Stability against breakup of t t p̄ p̄

Four point charges move in continuous three-dimensional space, with H = Σ pᵢ²/2mᵢ + Σᵢ<ⱼ qᵢqⱼ/rᵢⱼ and ħ = 1. Particles 1 to 4 are t, t, p̄, p̄, with charges +1, +1, −1, −1 and masses 26.58, 26.58, 8.88, 8.88 in muon masses, so that energies are in muonic hartree. Only Coulomb forces act, and nothing decays. E is the bottom of the spectrum, at zero total momentum, with identical particles symmetric in space. Labels such as 13 name groups of particles. Is there a bound state, and by how much?

All bounds are rounded outwards (lower ones down, upper ones up), with T and the required −V rounded up. Percentages come from the printed numbers and, except the first trial function's, are rounded down.

By the HVZ theorem the continuum starts at the lowest breakup into two fragments. A trial energy proves binding only against lower bounds on those. A fragment with no attraction counts as 0, and a pair with attraction −g/r and ν = 1/mᵢ + 1/mⱼ has −g²/(2ν). Triples are bounded below by a verified local energy (Barta) or by their pairs. Upper bounds come from Gaussians or from their own breakups. Rounded outwards:
13 (t p̄), 14, 23, 24: g = 1, ν = 1/26.58 + 1/8.88, energy [−3.3282, −3.3281]
123 (t t p̄), 124: [−3.5737, −3.5521], at least 6.7% below its pair 13
134 (t p̄ p̄), 234: [−3.5009, −3.4802], at least 4.5% below its pair 13

The breakups, up to symmetry, are:
fragments | their charges | energy
13 + 24 | 0, 0 | [−6.6564, −6.6562]
123 + 4 | +1, −1 | [−3.5737, −3.5521]
134 + 2 | −1, +1 | [−3.5009, −3.4802]
12 + 34 | +2, −2 | 0
The lowest is 13 + 24.

A first trial function is exp(−Σ aᵢⱼrᵢⱼ²), with a₁₃ = a₁₄ = a₂₃ = a₂₄ = 5.4 and the rest zero. Its kinetic energy is (3/2)Σaν ≈ (3/2)(4 × 5.4 × 0.1502) ≈ 4.87. Each ⟨1/r⟩ is √(8/(πΩ)), where Ω is the pair's resistance in a network of conductances aᵢⱼ: Ω₁₂ = 0.1852, Ω₁₃ = Ω₁₄ = Ω₂₃ = Ω₂₄ = 0.1389, Ω₃₄ = 0.1852. The potential energy is 3.708 − 4 × 4.282 + 3.708 ≈ −9.71. The total, about −4.84, is 27% short of −6.6564.

Sums of such Gaussians, symmetrized and with every aᵢⱼ locally optimized as a random search adds terms, under a growing cap on their widths, give in ball arithmetic the upper bounds U. Margins are relative, and rounded down.
Gaussians | U | margin below −6.6564 | seconds
1 | −6.13 | −7.91% | 0.08
3 | −6.69 | 0.504% | 0.2
8 | −6.90 | 3.65% | 0.6
20 | −6.9456 | 4.34% | 2.3
60 | −6.9521 | 4.44% | 6.2
200 | −6.9524 | 4.44% | 27

U first passes −6.6564 with three Gaussians. The system is bound, by at least 0.296. A separate comparison with the clamped-nuclei curve of H₂ gives E ≥ −7.590, so the binding energy is at most 0.934.

In the last trial state (⟨1/r⟩ is rounded so as to raise the energy, and ⟨r⟩ is uncertified):
pairs | qᵢqⱼ | ⟨1/r⟩ | ⟨r⟩ | ⟨r⟩ of the pair alone
12 | +1 | 3.2461 | 0.389 | –
13, 14, 23, 24 | −1 | 5.0517 | 0.314 | 0.225
34 | +1 | 3.0561 | 0.430 | –
Its potential energy is thus V ≤ −13.904, and its kinetic energy is found to be T ≤ 25.050/m₁ + 25.050/m₂ + 22.501/m₃ + 22.501/m₄. For other masses the same state, best dilated, gives E ≤ −V²/(4T). That proves binding if it's below each breakup whose fragments don't have opposite charges, since a 1/r tail binds any that do. For example:
change | T | E ≤ | those breakups ≥ | verdict
m₁ × 0.8 | 7.1883 | −6.723 | −6.461 (13 + 24) | bound
m₁ × 1.25 | 6.7642 | −7.145 | −6.832 (13 + 24) | bound
m₃ × 0.8 | 7.5862 | −6.370 | −6.132 (13 + 24) | bound
m₃ × 1.25 | 6.4459 | −7.497 | −7.244 (13 + 24) | bound
m₁ and m₂ × 0.8 | 7.4239 | −6.510 | −6.265 (13 + 24) | bound
m₁ and m₂ × 1.25 | 6.5757 | −7.349 | −7.008 (13 + 24) | bound
m₃ and m₄ × 0.8 | 8.2197 | −5.879 | −5.606 (13 + 24) | bound
m₃ and m₄ × 1.25 | 5.9392 | −8.137 | −7.831 (13 + 24) | bound
At the original masses it's enough that −V ≥ 13.606 > √(4 × 6.9527 × 6.6564). The repulsions add up to at most 6.303 and can only raise thresholds, so they could all be 4.7% stronger.

Suppose that only one level of the trial state's symmetry lay below ρ = −6.6564, which isn't proved. With the state's variance of 0.325 and ρ − U ≥ 0.296, Temple's inequality would give E ≥ −6.9524635 − 0.325/0.296 ≥ −8.06, no better than −7.590. A further calculation, which weights the residual by the inverse kinetic energy (Lehmann and Goerisch), would give −6.952904. Without the hypothesis, this shows only that some level lies between that value and ρ.